(s + p)⊗t₁ᵤ pseudo-Jahn–Teller model: lowest level of a sector

A level |s⟩ (σz = −1) and three degenerate levels |i⟩ (σz = +1) are mixed by three degenerate vibrations aᵢ. Their number of quanta, N = Σaᵢ†aᵢ, has no cut-off, and in units of one quantum
H = N + 2.5σz + 0.2Σᵢ(|s⟩⟨i| + |i⟩⟨s|)(aᵢ + aᵢ†).
Enclose the lowest energy E among the states that H connects to |s⟩ with no quanta.

Bounds and percentage ranges are rounded outwards (lower ends down, upper ends up). Gaps, misses and percentage errors come from the printed numbers.

Rotations and reflections leave one state for each N: (Σaᵢ†²)ʲ on the starting state for N = 2j, and Σaᵢ†|i⟩⟨s| on that for N = 2j+1. Raising an |s⟩ state gives Σaᵢaᵢ† = N + 3 as the squared norm, and lowering it gives N. In this chain d(n) = ⟨n|H|n⟩ and β(n) = ⟨n−1|H|n⟩², counting sites from 0.
d(2j) = 2j − 2.5, β(2j) = 0.04(2j).
d(2j+1) = (2j+1) + 2.5 = 2j + 3.5, β(2j+1) = 0.04(2j+3).
Thus d = −2.5, 3.5, −0.5, 5.5, 1.5, 7.5, 3.5, 9.5, … and β = 0, 0.12, 0.08, 0.2, 0.16, 0.28, 0.24, 0.36, ….

For any weight q > 0, a link can lower the energy by at most qψ(n)² + (β/q)ψ(n−1)², by a completed square. So H ≥ diag R, with R(n) = d(n) − q(n) − β(n+1)/q(n+1) and q(0) = 0. The weights q(2j) = 2j and q(2j+1) = 2j+3 give
R(2j) = 2j − 2.5 − 2j − 0.04 = −2.54,
R(2j+1) = 2j + 3.5 − (2j+3) − 0.04 = 0.46.
So R = −2.54, 0.46, −2.54, 0.46, −2.54, … and E ≥ R(0) = −2.54.

Now keep sites 0 to 3 exact. For the tail, q(2j) = 0.8(2j) and q(2j+1) = 0.8(2j+3) give
R(2j) = 2j − 2.5 − 0.8(2j) − 0.05 = 0.4j − 2.55,
R(2j+1) = 2j + 3.5 − 0.8(2j+3) − 0.05 = 0.4j + 1.05.
Beyond site 3, R(n) ≥ R(4) = −1.75 ≥ x = −2.5202, so there the pivots of H − x, eliminated inwards by p(n) = d(n) − x − β(n+1)/p(n+1), are at least q(n). From q(4) = 3.2, rounding down:
p(3): 8.0202 − 0.16/3.2 → 7.9702
p(2): 2.0202 − 0.2/7.9702 → 1.9951
p(1): 6.0202 − 0.08/1.9951 → 5.9801
p(0): 0.0202 − 0.12/5.9801 → 0.0001
All are positive, so E ≥ −2.5202. The state ψ = (100, −6, 1) has Σψ² = 10037 and Σdψ² = −25000 + 126 − 0.5 = −24874.5, and the links subtract 2(600√0.12 + 6√0.08) ≥ 419, so ⟨H⟩ ≤ (−24874.5 − 419)/10037 ≤ −2.52.

The coupling lowers the level by S = d(0) − E ≈ 0.0201. Each row is a separate certificate, whose pivots keep more digits than the worked ones.
last site kept | lower (pivots) | upper (chain cut there) | gap/S | time
1 | −2.52011 | −2.51993 | 0.0090 | 3 ms
2 | −2.5200687 | −2.5200653 | 1.7e-4 | 3 ms
3 | −2.520067004 | −2.520066992 | 6.0e-7 | 3 ms

The bound −2.54 misses by 99% of S, of which 50% is ⟨R⟩ − R(0) and 50% the dropped squares. Uncertified, ⟨N⟩ ≈ 0.00348 and ⟨σz⟩ ≈ −0.993.

Second-order perturbation theory about site 0 gives −2.5 − 0.12/6 ≈ −2.52000000, which is too high by 0.33% of S. Fourth order adds (0.12/6²)(0.12/6 − 0.08/2) ≈ −0.00006667, and the sum, −2.52006667, is too high by 0.0016% to 0.0017% of S.

With the couplings scaled by λ, new round weights, and the miss and S taken from each row's upper bound:
λ | bound from the least R | E | its miss/S
0.25 | −2.50250 | [−2.50126, −2.50125] | 100%
0.5 | −2.51000 | [−2.50501, −2.50500] | 100%
1.5 | −2.5900 | [−2.5454, −2.5453] | 99%
2 | −2.6600 | [−2.5811, −2.5810] | 98%
3 | −2.860 | [−2.686, −2.685] | 95%